Ground-state phase diagram of the Ising model on the three-layer fcc(100) film

The infinite three-layer fcc(100) film consists of the integer points (x, y, z) with x + y + z even and z = 0, 2 (type A) or 1 (type B), with metric R² = x² + y² + z². Each site has a spin σ = ±1, and H = Σ J σᵢσⱼ, counting each pair once, with couplings labelled by symmetry class.

class | R² | example | pairs per site
1 | 2 | (0,0,0) to (1,0,1), A–B | 8/3
1′ | 2 | (0,0,0) to (1,1,0), A–A | 4/3
1″ | 2 | (1,0,1) to (0,1,1), B–B | 2/3
2′ | 4 | (−1,0,1) to (1,0,1), B–B | 2/3

Bound the ground-state energy per site, E₀, for all real J₁, J₁′, J₁″ and J₂′.

With spatial averages C = ⟨σᵢσⱼ⟩, the energy per site is E = (8/3)J₁C₁ + (4/3)J₁′C₁′ + (2/3)J₁″C₁″ + (2/3)J₂′C₂′. An inequality that holds in every state of a small cluster can be averaged over all the cluster's symmetry images. That makes it a linear constraint on these moments in any configuration, periodic or not. Below, a, b, c, … are the values on a cluster's sites, in order, and brackets give the classes of their pairs.

On the right triangle a (0,0,0), b (−1,0,1), c (1,0,1) [ab, ac in class 1; bc in 2′], ⟨(b+c−a)²⟩ = 3 − 4C₁ + 2C₂′ ≥ 1, as the sum is odd, so L₁ = 1 − 2C₁ + C₂′ ≥ 0.
On the equilateral triangle a (0,0,0), b (1,0,1), c (0,1,1) [ab, ac in 1; bc in 1″], (b+c−a)² ≥ 1 gives L₂ = 1 − 2C₁ + C₁″ ≥ 0.
On (0,0,0), (1,1,0), (1,0,1) [ac, bc in 1; ab in 1′], (a+b−c)² ≥ 1 gives L₃ = 1 − 2C₁ + C₁′ ≥ 0.
On (−1,0,1), (1,0,1), (0,1,1) [ac, bc in 1″; ab in 2′], (a+b−c)² ≥ 1 gives L₄ = 1 − 2C₁″ + C₂′ ≥ 0.
On the sites of L₁, (a+b+c)² ≥ 1 gives L₅ = 1 + 2C₁ + C₂′ ≥ 0.
On the sites of L₂, (a+b+c)² ≥ 1 gives L₆ = 1 + 2C₁ + C₁″ ≥ 0.
On the sites of L₃, (a+b+c)² ≥ 1 gives L₇ = 1 + 2C₁ + C₁′ ≥ 0.
On a (0,0,0), b (0,−1,1), c (−1,0,1), d (1,0,1), e (0,1,1) [ab, ac, ad, ae in 1; bc, bd, ce, de in 1″; be, cd in 2′], ⟨(b+c+d+e−a)²⟩ = 5 − 8C₁ + 8C₁″ + 4C₂′ ≥ 1, so L₈ = 1 − 2C₁ + 2C₁″ + C₂′ ≥ 0.
On the sites of L₈, ⟨(a+b+c+d+e)²⟩ = 5 + 8C₁ + 8C₁″ + 4C₂′ ≥ 1, so L₉ = 1 + 2C₁ + 2C₁″ + C₂′ ≥ 0.

These, with the obvious 1 − C₁′ ≥ 0 and 1 − C₂′ ≥ 0, enclose a polytope with 11 vertices. As E is linear, its least value at a vertex bounds E₀ from below.

vertex | k with Lₖ = 0 | C₁ | C₁′ | C₁″ | C₂′ | E
I | 1, 2, 3, 4 | 1 | 1 | 1 | 1 | (8J₁ + 4J₁′ + 2J₁″ + 2J₂′)/3
II | 4, 5, 6, 7 | −1 | 1 | 1 | 1 | (4J₁′ + 2J₁″ + 2J₂′ − 8J₁)/3
III | 1, 4, 5, 8, 9 | 0 | 1 | 0 | −1 | (4J₁′ − 2J₂′)/3
IV | 2, 6, 8, 9 | 0 | 1 | −1 | 1 | (4J₁′ − 2J₁″ + 2J₂′)/3
V | 3, 4, 7 | 0 | −1 | 1 | 1 | (2J₁″ + 2J₂′ − 4J₁′)/3
VI | 2, 3, 6, 7, 8, 9 | 0 | −1 | −1 | 1 | (2J₂′ − 4J₁′ − 2J₁″)/3
VII | 1, 2, 8 | 1/2 | 1 | 0 | 0 | (4J₁ + 4J₁′)/3
VIII | 1, 2, 3, 8 | 1/2 | 0 | 0 | 0 | 4J₁/3
IX | 1, 3, 4, 5, 7, 8, 9 | 0 | −1 | 0 | −1 | (−4J₁′ − 2J₂′)/3
X | 5, 6, 9 | −1/2 | 1 | 0 | 0 | (4J₁′ − 4J₁)/3
XI | 5, 6, 7, 9 | −1/2 | 0 | 0 | 0 | −4J₁/3

Periodic structures realize these:
I: σ = +1 everywhere.
II: σ = −1 on type A and σ = +1 on type B.
III: σ = −1 only at (1,0,1), (0,0,2), (0,2,2), with periods (1,1,0), (2,−2,0) (6-site cell).
IV: σ = +1 only where 2x + z ≡ 1 mod 4 (6-site cell).
V: σ = +1 only where 2x + z ≡ 0 mod 4 (6-site cell).
VI: σ = −1 only where x ≡ 0 mod 2 (6-site cell).
VII: σ = +1 only at (1,0,1), with periods (2,2,0), (2,−2,0) (12-site cell).
VIII: σ = −1 only where y ≡ 0, 1 mod 4 (12-site cell).
IX: σ = −1 only at (0,0,0), (0,2,0), (1,0,1), (0,3,1), (0,0,2), (0,2,2), with periods (2,2,0), (2,−2,0) (12-site cell).
X: σ = +1 only at (1,0,1), (1,2,1), (0,3,1), with periods (2,2,0), (2,−2,0) (12-site cell).
XI: σ = −1 only where 2x + y ≡ 0, 1 mod 4 (12-site cell).

As all 11 are realized, the bound is always exact. A realized vertex is a ground state wherever no adjacent vertex (in brackets) is lower, for example:
IX: 4J₁ + 4J₁′ + J₁″ + 2J₂′ ≥ 0 (I), 4J₁′ + J₁″ + 2J₂′ ≥ 4J₁ (II), J₁′ ≥ 0 (III), J₁″ + 2J₂′ ≥ 0 (V), 2J₂′ ≥ J₁″ (VI), 2J₁ + 2J₁′ + J₂′ ≥ 0 (VIII), 2J₁′ + J₂′ ≥ 2J₁ (XI).
X: J₁″ + J₂′ ≥ 2J₁ (II), 2J₁ ≥ J₂′ (III), 2J₁ + J₂′ ≥ J₁″ (IV), J₁′ ≤ 0 (XI).
XI: 2J₁′ + J₁″ + J₂′ ≥ 2J₁ (II), 2J₁ + J₂′ ≥ 2J₁′ + J₁″ (VI), 2J₁ ≥ 2J₁′ + J₂′ (IX), J₁′ ≥ 0 (X).

The last table starts from the box in which each moment has its own range, and admits the Lₖ by cluster size. It counts the region's vertices and those that a structure realizes. The searches whose results were kept took 0.01 s, with candidate clusters and inequalities already listed.

inequalities | vertices | realized | relative volume
none | 16 | 2 | 6.62
up to 3 sites | 9 | 7 | 1.24
up to 5 sites | 11 | 11 | 1.00